Casimir bounds for Fe₁₅ as a ring of 5 diamonds

All 15 sites are Fe³⁺ (s = 5/2). H = Σ J Sᵢ·Sⱼ over 25 bonds (model values, cm⁻¹):
J = 30 on 1–2, 1–3, 1–14, 1–15, 2–4, 3–4, 4–5, 4–6, 5–7, 6–7, 7–8, 7–9, 8–10, 9–10, 10–11, 10–12, 11–13, 12–13, 13–14, 13–15
J = 20 on 2–3, 5–6, 8–9, 11–12, 14–15
Bound E₀, the lowest of its 4.7×10¹¹ energies, by splitting H into solvable pieces.

Bounds, including those in the coupled state's steps, are rounded outwards (lower ones down, upper ones up). Gaps, the slack and its shares come from the printed numbers.

If H is a sum of pieces, E₀ is at least the sum of their lowest eigenvalues. S(A) sums the spins on the sites A, so S(A)² = Σ s(s+1) + 2Σ Sᵢ·Sⱼ. Two such spins of sizes a and b, coupled to c (written a ⊗ b → c), have S(A)·S(B) = [c(c+1) − a(a+1) − b(b+1)]/2. Images are under the 320 symmetries generated by (14 15), (5 6), (11 12), (8 9), (2 3), (2 14)(3 15)(4 13)(5 11)(6 12)(7 10) and (1 4)(5 14)(6 15)(7 13)(8 11)(9 12).

Minimizing each bond, E₀ ≥ −20×30×(5/2)×(5/2 + 1) − 5×20×(5/2)×(5/2 + 1) = −6125. That would need S₁·S(2,3,14,15) = −4×8.75 = −35, below its minimum −27.5.

A star is a site with some of its neighbours. A linear program shares the couplings among stars:
  20 S₁·S(2,3,14,15) ≥ −20×(5/2)×(10 + 1) = −550 [5 images]
  10 S₂·S(1,3,4) ≥ −10×(5/2)×(15/2 + 1) = −212.5 [10 images]
Pairs in several pieces get their full J: 20 + 10 = 30 on 1–2; 2×10 = 20 on 2–3 (and pairs equivalent by symmetry). So E₀ ≥ −5×550 − 10×212.5 = −4875. No weights do better: ⟨Sᵢ·Sⱼ⟩ = −6.875 on 1–2; −7.5 on 2–3 (and images) obeys all such inequalities at this energy. But it makes S(1,2,3)² = 26.25 + 2×(−2×6.875 − 7.5) = −16.25, below its minimum 0.75.

Adding triangles:
  20 S₁·S(2,3,14,15) ≥ −20×(5/2)×(10 + 1) = −550 [5 images]
  5 S(1,2,3)² ≥ 5×(1/2)×(3/2) = 3.75 [10 images]
Pairs in several pieces get their full J: 20 + 10 = 30 on 1–2; 2×10 = 20 on 2–3 (and pairs equivalent by symmetry). Subtract the squares' s(s+1) terms, 150×8.75 = 1312.5. So E₀ ≥ −5×550 + 10×3.75 − 1312.5 = −4025. Bicliques such as S(1,4)·S(2,3) gain nothing.

S(A)², S(B)² and S(A)·S(B) commute, so mixed pieces are solvable too, bonded or not:
  29.3 S₁·S(2,3,14,15) + 3.65 S(2,3,14,15)² is least at 5/2 ⊗ 10 → 15/2: 29.3×(−27.5) + 3.65×110 = −404.25 [5 images]
  −1.4 S(2,3)·S(1,14,15) + 0.3 S(2,3)² + 1.05 S(1,14,15)² is least at 5 ⊗ 5/2 → 15/2: −1.4×12.5 + 0.3×30 + 1.05×8.75 = 0.6875 [10 images]
  −4.5 S₂·S₅ ≥ −4.5×(5/2)×(5/2) = −28.125 [20 images]
Pairs in several pieces get their full J: 29.3 + 2.1 − 1.4 = 30 on 1–2; 2×7.3 + 2×2.1 + 2×0.6 = 20 on 2–3; 7.3 − 2×1.4 − 4.5 = 0 on 2–5 (and pairs equivalent by symmetry). Subtract the squares' s(s+1) terms, 110.5×8.75 = 966.875. So E₀ ≥ −5×404.25 + 10×0.6875 − 20×28.125 − 966.875 = −3543.75.

Any state's mean energy bounds E₀ from above. A collinear state with 2, 3, 5, 6, 8, 9, 11, 12, 14, 15 down frustrates 2–3, 5–6, 8–9, 11–12, 14–15 and gives −20×187.5 + 5×125 = −3125. In a coupled state Sᵢ acts as gᵢS(A) (projection theorem), with g = 1 at first. Joining A to B adds the energy K times the product S(A)·S(B), where K = Σ J gᵢgⱼ over the bonds between them:
  Align S(2,3,14,15) to 10: g = 1/4, inner bonds 2×20×6.25 = 250.
  Align S(5,6) to 5: g = 1/2, inner bonds 20×6.25 = 125.
  Align S(7,13) to 5: g = 1/2.
  Align S(8,9,11,12) to 10: g = 1/4, inner bonds 2×20×6.25 = 250.
  S(8,9,11,12) with S₁₀, 10 ⊗ 5/2 → 15/2: product (63.75 − 110 − 8.75)/2 = −27.5, K = 4×30×(1/4) = 30, energy −825; g scales by (110 − 27.5)/63.75 = 22/17 and −5/17.
  S₁ with S(2,3,14,15), 5/2 ⊗ 10 → 15/2: product (63.75 − 8.75 − 110)/2 = −27.5, K = 4×30×(1/4) = 30, energy −825; g scales by (8.75 − 27.5)/63.75 = −5/17 and 22/17.
  S(1,2,3,14,15) with S(5,6), 15/2 ⊗ 5 → 25/2: product (168.75 − 63.75 − 30)/2 = 37.5, K = 0, energy 0; g scales by (63.75 + 37.5)/168.75 = 3/5 and 2/5.
  S(1,2,3,5,6,14,15) with S₄, 25/2 ⊗ 5/2 → 10: product (110 − 168.75 − 8.75)/2 = −33.75, K = 2×30×(33/170) + 2×30×(1/5) = 402/17, energy −27135/34; g scales by (168.75 − 33.75)/110 = 27/22 and −5/22.
  S(1…6,14,15) with S(8…12), 10 ⊗ 15/2 → 35/2: product (323.75 − 110 − 63.75)/2 = 75, K = 0, energy 0; g scales by (110 + 75)/323.75 = 4/7 and 3/7.
  S(1…6,8…12,14,15) with S(7,13), 35/2 ⊗ 5 → 25/2: product (168.75 − 323.75 − 30)/2 = −92.5, K = 2×30×(54/385)×(1/2) + 4×30×(33/238)×(1/2) + 2×30×(81/595)×(1/2) > 16.6111, energy < −1536.52.
So E₀ ≤ 2×250 + 125 − 2×825 − 27135/34 − 1536.52 < −3359.6, with S = 25/2.

method | certified E₀ | relative gap to −3456.7
25 bonds | ≥ −6125.0 | 77%
+ 95 stars | ≥ −4875.0 | 41%
+ 10 triangles | ≥ −4025.0 | 16%
+ 5 bicliques | ≥ −4025.0 | 16%
35 pieces as above | ≥ −3543.8 | 2.5%
best mixed pieces found on pairs, ≤ 6 connected sites, stars or bicliques (<0.1 s) | ≥ −3542.9 | 2.5%
SDP, ⟨O†O⟩ ≥ 0 for O linear in the spins (8 moments, <0.1 s) | ≥ −4375.1 | 27%
SDP, O quadratic (184 moments, 0.3 s) | ≥ −3459.7 | 0.087%
collinear | ≤ −3125.0 | 9.6%
coupled | ≤ −3359.6 | 2.8%
matrix-product state (80 multiplets kept, S = 25/2, 11 s) | ≤ −3456.7 | 0

Uncertified ⟨Sᵢ·Sⱼ⟩, averaged over images, in the matrix-product state (coupled state in brackets): −6.80 (−6.64) on 1–2, 6.25 (6.25) on 2–3. The last split's slack, −3456.7 + 3543.75 = 87.05, divides among its pieces by how far their means in that state (from unrounded correlations) exceed their minima:
piece | mean | minimum | share with images
−1.4 S(2,3)·S(1,14,15) + 0.3 S(2,3)² + 1.05 S(1,14,15)² | 6.4 | 0.6875 | 66%
−4.5 S₂·S₅ | −27.14 | −28.125 | 23%
29.3 S₁·S(2,3,14,15) + 3.65 S(2,3,14,15)² | −402.2 | −404.25 | 12%
Rounding makes the shares total 101%.